Four spin-polarized fermions on Haldane's sphere at 2l = 12 with Gaussian repulsion in graphene's n = 1 level

N = 4 spin-polarized fermions share the 13 orbitals of one Landau level on a sphere, a finite shell with l = 6. That is the value 2l = (7/2) N − 2 of Jain's ν = 2/7 state. With n_m the number of pairs of angular momentum 2l − m (m odd), and Haldane's pseudopotentials V_m as coefficients,
H = 0.174 n₁ + 0.055 n₃ + 0.015 n₅ + 0.004 n₇ + 0.001 n₉.
These are the rounded values for exp(−r²/2) in graphene's n = 1 level (equal parts of n = 0 and n = 1), with r the chord in magnetic lengths ℓ and radius √(11/2). There is no neutralizing background. Bound the ground-state energy E.

Bounds are rounded outwards (lower ones down, upper ones up), and the certificate's constant down. Gaps come from the printed numbers, and the shares of the excess are rounded to sum to 100%.

The 6 numbers n_m ≥ 0 sum to 6. Spread evenly over the pair states they give 0.4095, the mean energy of all 715 states. The occupations 1000000111000 of the L_z orbitals give E ≤ 0.2254. An unrestricted determinant (50 ms) gives E ≤ 0.1774. The best vector in 43 occupation states (10 ms) gives E ≤ 0.1218. Gaps to the best upper bound are given as shares of the 0.2877 gained below that mean.

Minimizing ⟨H⟩ over mean n_m, under conditions that every state obeys, bounds E from below. The rank-k density multipole has the square G_k = 4 + 2 Σ R_k(m) n_m ≥ 0, where the 6j symbol in R_k(m) = 13(−1)^m{6 6 12−m; 6 6 k} makes it a polynomial in x = (12 − m)(13 − m)/84 − 1: R₁ = x, R₂ = (84 x² + x − 28)/55.
With G₁ alone, the minimum 0.0900 has n₅ = 6, where R₁ ≈ −0.333 and G₁ = 0. Dually, with rounded multipliers, every V_m ≥ 0.0268 + 0.0355 R₁, and Σ R_k n_m ≥ −2, so E ≥ 6·0.0268 − 2·0.0355 ≥ 0.0898.
With G₁ and G₂ alone, the minimum 0.0934 has n₃ ≈ 0.112, n₅ ≈ 5.82 and n₁₁ = 7/99, where R₂ ≈ −0.500, −0.345, 0.929 and G₁ = G₂ = 0. Dually, again with rounded multipliers, every V_m ≥ 0.0701 + 0.1168 R₁ + 0.0472 R₂, so E ≥ 6·0.0701 − 2·0.1640 ≥ 0.0926.
With G₁, …, G₅ alone, the minimum 0.0947 has n₃ ≈ 0.186, n₅ ≈ 5.57 and n₇ ≈ 0.243, where R₅ ≈ 0.263, −0.377, 0.211 and G₁ = G₅ = 0.
With G₁, …, G₁₀ alone, the minimum 0.0977 has n₃ ≈ 0.301, n₅ ≈ 5.31 and n₇ ≈ 0.393, where R₉ ≈ −0.139, −0.389, 0.263 and G₁ = G₉ = 0.
Each row gives the bound, and the multipole that its minimum violates most, both from unrounded n_m.
conditions | E ≥ | gap | worst multipole | time
G_k, k ≤ 1 | 0.0900 | 11% | G₉ = −0.66 | <1 ms
G_k, k ≤ 2 | 0.0934 | 9.9% | G₉ = −0.54 | <1 ms
G_k, k ≤ 3 | 0.0934 | 9.9% | G₉ = −0.54 | <1 ms
G_k, k ≤ 4 | 0.0934 | 9.9% | G₉ = −0.54 | <1 ms
G_k, k ≤ 5 | 0.0947 | 9.4% | G₉ = −0.25 | <1 ms
G_k, k ≤ 6 | 0.0947 | 9.4% | G₉ = −0.25 | <1 ms
G_k, k ≤ 8 | 0.0947 | 9.4% | G₉ = −0.25 | <1 ms
G_k, k ≤ 10 | 0.0977 | 8.4% | all ≥ 0 | <1 ms
Onsager's choice, subtracting the potential's own multipole expansion, gives 0.0005 (gap 42%).

A rounded certificate for the full linear program subtracts
0.0422 G₁ + 0.0116 G₉
from H, leaving the constant −0.21520 and pair energies ≥ 0.05214. So E ≥ 6·0.05214 − 0.21520 ≥ 0.0976. The best trial state's excess of 0.0242 over that sits, by unrounded values, in G₉ (74%), n₉ (23%) and n₁₁ (3%). The unrounded certificate, which isn't printed, proves the stronger 0.0977.

For cubic O, O†O + OO† has no three-body part, so it constrains the n_m too. Its positivity for O = a†a†a† (T1: 13 blocks up to 2×2, 20 ms) leaves the bound as it is. Adding O = a†a†a (T2: 17 blocks up to 6×6, 40 ms) gives 0.1207 (gap 0.38%). In all, 0.1207 ≤ E ≤ 0.1218, with the lower bound from the run with T2, whose own certificate isn't printed.

The mean n_m at each optimum, and the structure factor from all the unrounded n_m (uncertified):
m | x | spread evenly | linear program | + T1, T2 | best trial
1 | 0.57 | 1.77 | 0 | 0.00 | 0.0004
3 | 0.07 | 1.46 | 0.30 | 1.15 | 1.19
5 | −0.33 | 1.15 | 5.31 | 3.52 | 3.44
7 | −0.64 | 0.85 | 0.39 | 1.08 | 1.11
9 | −0.86 | 0.54 | 0 | 0.26 | 0.23
11 | −0.98 | 0.23 | 0 | 0.00 | 0.03
G_k/4 for k = 1, …, 12, linear program: 0, 0.03, 2.13, 1.14, 0.08, 1.21, 1.77, 0.79, 0, 0.20, 0.70, 0.95.
+ T1, T2: 0.00, 0.24, 1.78, 1.07, 0.64, 1.07, 1.23, 0.76, 0.36, 0.37, 0.60, 0.88.
Best trial: 0.00, 0.25, 1.76, 1.08, 0.65, 1.08, 1.19, 0.77, 0.38, 0.36, 0.61, 0.87.

Adding ⟨H⟩ ≤ 0.1219 (just above the upper bound) and extremizing each quantity proves that every ground state has ⟨n₁⟩ ≤ 0.03, 1.09 ≤ ⟨n₃⟩ ≤ 1.23, 6.83 ≤ ⟨G₃⟩ ≤ 7.22 and G₁ ≤ 0.0244. As L(L + 1) = 42 G₁, its angular momentum is L = 0, out of a possible 18.